Bottom of the lowest band, from local energies, in a base-centred orthorhombic lattice with space group Cmcm

A particle in the infinite continuum has H = −∇² + V, where

V = 0.3 C₁ + 0.6 C₂
C₁ = cos x cos y
C₂ = cos x sin y sin z

The coordinates are the phases bᵢ·r of the conventional cell's reciprocal basis, so ∇² = ∂x² + 1.5∂y² + 0.5∂z², with energies in units of ħ²b₁²/2m. Reciprocal vectors G = (h, j, l) have integer entries with h + j even, and |G|² = h² + 1.5j² + 0.5l². Bound the least energy E₀, which is measured from V's mean.

Bounds and percentage ranges are rounded outwards (lower limits down, upper ones up). Percentages come from the printed numbers.

Term by term V ≥ −(0.3×1 + 0.6×1) = −0.9, and subdividing the cell proves V ≥ v = −0.671. To improve on E₀ ≥ −0.671, write H = (∇ + ∇S)†·(∇ + ∇S) + ε, with S real and periodic. Here ε = V + ∇²S − |∇S|² is the local energy of exp(−S). The first term is nonnegative and annihilates exp(−S), so min ε ≤ E₀ ≤ max ε (Barta).

Build S from C₁ and C₂. Each symmetrized wave C below has −∇²C = tC, so its coefficient in ∇Cᵢ·∇Cⱼ is that in CᵢCⱼ times (tᵢ + tⱼ − t)/2.

wave | t | size at most
C₁ | 2.5 | 1
C₂ | 3 | 1
C₃ = cos 2z | 2 | 1
C₄ = cos 2x | 4 | 1
C₅ = cos 2x cos 2z | 6 | 1
C₆ = cos 2y | 6 | 1
C₇ = sin 2y sin z | 6.5 | 1
C₈ = cos 2y cos 2z | 8 | 1
C₉ = cos 2x cos 2y | 10 | 1
C₁₀ = cos 2x sin 2y sin z | 10.5 | 1
C₁₁ = cos 2x cos 2y cos 2z | 12 | 1

C₁² = 1/4 + (1/4) C₄ + (1/4) C₆ + (1/4) C₉, so |∇C₁|² = 5/8 + (1/8) C₄ − (1/8) C₆ − (5/8) C₉
C₁C₂ = (1/4) C₇ + (1/4) C₁₀, so ∇C₁·∇C₂ = −(1/8) C₇ − (5/8) C₁₀
C₂² = 1/8 − (1/8) C₃ + (1/8) C₄ − (1/8) C₅ − (1/8) C₆ + (1/8) C₈ − (1/8) C₉ + (1/8) C₁₁, so |∇C₂|² = 3/8 − (1/4) C₃ + (1/8) C₄ − (1/8) C₈ + (1/4) C₉ − (3/8) C₁₁

For S = s₁C₁ + s₂C₂, ε has mean −0.625 s₁² − 0.375 s₂², and its terms include C₁ times 0.3 − 2.5 s₁ and C₂ times 0.6 − 3 s₂.

The coefficients 0.12 and 0.2 would make ∇²S cancel V. Taking just that, S = 0.12 C₁ + 0.2 C₂ gives
ε = −0.024 + 0.01 C₃ − 0.0068 C₄ + 0.0018 C₆ + 0.006 C₇ + 0.005 C₈ − 0.001 C₉ + 0.03 C₁₀ + 0.015 C₁₁.
The waves add up to at most 0.07560 in size, so E₀ ≥ −0.0996.

Subdivision proves −0.0817 ≤ ε ≤ 0.001 everywhere.

Since min ε is concave in S, it can be maximized numerically, and then proved by subdivision. The listed waves join S in order of their terms' sizes in the last ε above. The shortfall is measured from the upper end of −0.0239989 ≤ E₀ ≤ −0.0239988, which Ritz's method and a Schur complement give in 679 fully symmetric functions (the ground state is positive, so it has that symmetry).

waves in S | rounded coefficients of C₁, C₂ | E₀ ≥ | relative shortfall | time
C₁ and C₂ | 0.11, 0.19 | −0.0775 | 223% | 50 ms
+ C₁₀, C₁₁ | 0.12, 0.20 | −0.0431 | 80% | 85 ms
+ C₃, C₄, C₇ | 0.12, 0.20 | −0.0305 | 27% | 0.3 s
+ C₅, C₆, C₈, C₉ | 0.12, 0.20 | −0.0260 | 8.3% | 2.4 s
+ 11 more from the previous row's ε | 0.12, 0.20 | −0.02420 | 0.84% | 1.1 s
+ 22 more from the previous row's ε | 0.12, 0.20 | −0.024017 | 0.076% | 1.9 s

Add one wave to C₁ and C₂ and optimize again, for six of the nine others. C₃ with a rounded coefficient of 0.0091 gives E₀ ≥ −0.0601 (removing 33% of the shortfall), C₄ with −0.0030 gives −0.0656 (22%), C₇ with 0.0022 gives −0.0664 (21%), C₈ with 0.0021 gives −0.0733 (7.9%), C₁₀ with 0.0031 gives −0.0592 (34%) and C₁₁ with 0.0015 gives −0.0733 (7.9%).

Second-order perturbation theory gives −0.3²×(1/4)/2.5 − 0.6²×(1/8)/3 ≈ −0.02400, which is provably too low, by 0.0045% to 0.0051% of |E₀|.